Quantum bond vibrations in a C₁₈H₁₂⁺ skeleton with one four-membered ring, one six-membered ring, one seven-membered ring and one eight-membered ring

In a Su–Schrieffer–Heeger model without Coulomb terms, 17 π electrons in all, each of spin ½, move on 18 carbon atoms, bonded along 1–2–3–4–5–6–7–8–9–10–11–12–13–14–2, 1–4, 3–10, 8–18–17–16–15–9. The one-electron matrix h has −t on each of the 21 bonds, and each t is the coordinate of its own untruncated oscillator, with the potential (t − 1)²/κ and the quantum ω. In units of an unstrained bond's hopping, κ = 1 and ω = 0.1. Enclose the ground energy E, counted from the free oscillators' zero-point energy.

Bounds are rounded outwards (lower ones down, upper ones up), and both terms of a bond's energy are rounded so as to lower it. The tables' gaps come from the printed numbers.

At t = 1, det(x + h) = x¹⁸ − 21x¹⁶ + 178x¹⁴ − 790x¹² − 2x¹¹ + 1991x¹⁰ + 20x⁹ − 2884x⁸ − 68x⁷ + 2308x⁶ + 92x⁵ − 915x⁴ − 42x³ + 138x² − 4. The occupied Hückel levels are −2.523, −2.166, −1.789, −1.507, −1.464, −1.129, −0.925, −0.420, −0.204, the last singly, which before rounding give −24.053. A Lewis structure that doubles 1–4, 2–3, 5–6, 7–8, 9–10, 11–12, 13–14, 15–16, at t = 2, gives E ≤ −8·3 = −24.

At any geometry the electrons' energy is at least −tr|X| − μ, with X = h − μ, and tr|X| ≤ tr(A + XA⁻¹X)/2 for every matrix A > 0. That is quadratic in the t's, so H lies above a set of softened harmonic oscillators. For μ = 0 and a diagonal A, each atom adds −A/2. A bond gains −ct², with c the mean of 1/A on its two atoms, and its ground energy is −c/(1 − κc) + (ω/2)(√(1 − κc) − 1).
A = 2.5, as in McClelland's bound, gives E ≥ −18·1.25 − 21(0.6667 + 0.0113) = −36.738. Better, take A = 2.4 on the twelve atoms with two bonds and 2.8 on the six atoms with three bonds:
eight bonds of type 2–2: c = 5/12, 1 − κc = 7/12, energy −0.7143 − 0.0119
eight bonds of type 2–3: c = 65/168, 1 − κc = 103/168, energy −0.6311 − 0.0109
five bonds of type 3–3: c = 5/14, 1 − κc = 9/14, energy −0.5556 − 0.01
So E ≥ −(12·2.4 + 6·2.8)/2 − 8·0.7262 − 8·0.642 − 5·0.5656 = −36.5736.

From above, relaxing the bonds to t = 1 + κp, with p the bond order, moves the levels to −3.84, −3.39, −2.89, −2.42, −2.31, −1.80, −1.56, −0.91, −0.31, at an elastic cost of 7.285. From the unrounded levels, that determinant gives E ≤ −31.267, and mixing in states with one phonon and one electron–hole pair gives E ≤ −31.365 (40 ms). The tables give upper minus lower bound relative to the upper bound's gain over Hückel, here 7.312. The choice A = |X|, with μ at the Fermi level, makes the inequality exact at one geometry, but here μ lies on the half-filled level, so |X| is singular. The first two rows are worked above, and the last bound is a separate certificate with a full matrix A.
A | E ≥ | gap
a number | −36.738 | 73%
by number of bonds | −36.5736 | 71%
optimized (0.3 s) | −31.986 | 8.5%

The optimized A leaves frequencies of 0.07 to 0.81 times ω. Against the determinant it loses 0.719, 39% of that in the potential's minimum and 61% in zero-point energy, while the phonon admixture gains 0.098. Uncertified:
bonds | relaxed t | mean t in the lower bound
1–2 | 1.42 | 1.47
1–4 | 1.64 | 1.55
2–3 | 1.51 | 1.46
2–14 | 1.57 | 1.54
3–4 | 1.15 | 1.23
3–10 | 1.69 | 1.65
4–5 | 1.67 | 1.66
5–6, 10–11 | 1.52 | 1.52
6–7 | 1.78 | 1.76
7–8 | 1.40 | 1.41
8–9, 12–13 | 1.57 | 1.55
8–18 | 1.62 | 1.60
9–10 | 1.32 | 1.34
9–15 | 1.65 | 1.63
11–12 | 1.71 | 1.71
13–14 | 1.69 | 1.70
15–16 | 1.66 | 1.66
16–17 | 1.65 | 1.64
17–18 | 1.68 | 1.67

one change | range of relaxed t | E ≥, optimized A | E ≤ | gap
ω = 0.03 | as above | −31.677 | −31.298 | 5.2%
ω = 0.3 | as above | −32.810 | −31.527 | 17%
ω = 0.5 | as above | −33.558 | −31.661 | 25%
ω = 1 | as above | −35.238 | −31.925 | 42%
κ = 0.1 | 1.03 to 1.07 | −24.896 | −24.783 | 15%
κ = 0.2 | 1.05 to 1.15 | −25.694 | −25.513 | 12%
κ = 0.3 | 1.07 to 1.22 | −26.483 | −26.242 | 11%
κ = 1.2 | 1.16 to 1.95 | −33.573 | −32.835 | 8.4%
κ = 1.5 | 1.17 to 2.23 | −35.969 | −35.047 | 8.4%